Seven quantum particles joined as a network of 10 bonds: bounds from springs

Seven distinguishable particles of mass 1 move in the two-dimensional continuum at zero total momentum. They are bonded along 12, 16, 26, 27, 34, 35, 37, 45, 57, 67, and H = Σpᵢ²/2mᵢ + Σ_bonds v(r), with ħ = 1. Bound the ground-state energy E for v = √r and v = r³.

Bounds are rounded outwards (lower ones down, upper ones up), and the constants in their formulas in the safe direction; error margins can move even an exact value by one in its last digit. Percentages come from the printed numbers.

If the kinetic energy is at least Σap², with each p conjugate to its bond, then E is at least the sum of the lowest levels e(a) of ap² + v. The naive split divides each particle's 1/2m equally among its bonds. Any springs kr²/2 on the bonds give a split that wastes nothing: if their ground state has ⟨r²⟩ = D on a bond, then a = kD²/2 and p = Σₗ⟨rₗ·r⟩pₗ/⟨r²⟩ (optimized Hall–Post). In the tables D, a and e are rounded down in turn, and sums count each bond of a row. For k = 1 the normal modes' z = ω² solve (z − 4)²(z² − 4z + 2)(z² − 8z + 14) = 0, and are 0.586, 2.59, 3.41, 4, 4, 5.41, so Σω = ΣD ≈ 10.55.
bonds | naive a | D | a
12, 16, 34, 45 | 1/4 + 1/6 = 5/12 | 1.100637 | 0.605700
26, 35 | 1/6 + 1/6 = 1/3 | 0.999999 | 0.499999
27, 37, 57, 67 | 1/6 + 1/8 = 7/24 | 1.036364 | 0.537025

For v = √r, scaling gives e(a) ≥ 1.51575 a^(1/5). The best springs obey k ∝ 1/D^(3/4), solved by iteration (0.06 s) and rounded.
bond | naive e | e at k = 1 | tuned k | D | a | e
12 (×4) | 1.272 | 1.37113 | 0.91 | 1.14493 | 0.59644 | 1.36691
26 (×2) | 1.216 | 1.31953 | 1 | 1.01534 | 0.51545 | 1.32759
27 (×4) | 1.184 | 1.33852 | 0.97 | 1.05285 | 0.53761 | 1.33881
Summing over bonds gives E ≥ 12.256 (naive), 13.47766 (k = 1) and 13.47806 (tuned k). Parabolas α + 0.325 kr²/2 that touch v lie above it, so envelope theory gives Σα + Σω ≤ 8.805 + 10.284 × √0.325, and E ≤ 14.668. A Gaussian with variances sD has ⟨H⟩ ≤ 2.5709/s + 10.992 s^(1/4), so E ≤ 13.559 at s = 0.948. Write it as exp(−ρ²/4s). Any function of this hyperradius ρ sees at most −0.85697∇² + 6.0001 √ρ in 12 dimensions, the operator that reproduces those terms, so E ≤ 13.540.
Thus 13.47806 ≤ E ≤ 13.540. Relative to the best upper bound, the three splits fall short by 9.5%, 0.46% and 0.46%, and the envelope misses by 8.3%. Tuning the springs closes under 1% of the gap left at k = 1.

For v = r³, scaling gives e(a) ≥ 2.18746 a^(3/5). The best springs obey k ∝ √D, solved by iteration (0.06 s) and rounded.
bond | naive e | e at k = 1 | tuned k | D | a | e
12 (×4) | 1.293 | 1.61917 | 1 | 1.104422 | 0.609873 | 1.62586
26 (×2) | 1.131 | 1.44318 | 0.96 | 1.014040 | 0.493573 | 1.43202
27 (×4) | 1.044 | 1.50638 | 0.97 | 1.051661 | 0.536405 | 1.50534
Summing over bonds gives E ≥ 11.610 (naive), 15.38856 (k = 1) and 15.38884 (tuned k). Parabolas α + 2.51 kr²/2 that touch v lie below it, so envelope theory gives Σα + Σω ≥ −2.759 + 10.445 × √2.51, and E ≥ 13.788. A Gaussian with variances sD has ⟨H⟩ ≤ 2.6113/s + 41.355 s^(3/2), so E ≤ 15.453 at s = 0.282. Functions of its hyperradius see at most −0.87044∇² + 0.93763 ρ³ in 12 dimensions, so E ≤ 15.435.
Thus 15.38884 ≤ E ≤ 15.435. Relative to the best upper bound, the three splits fall short by 25%, 0.30% and 0.30%, and the envelope misses by 11%. Tuning the springs closes under 1% of the gap left at k = 1.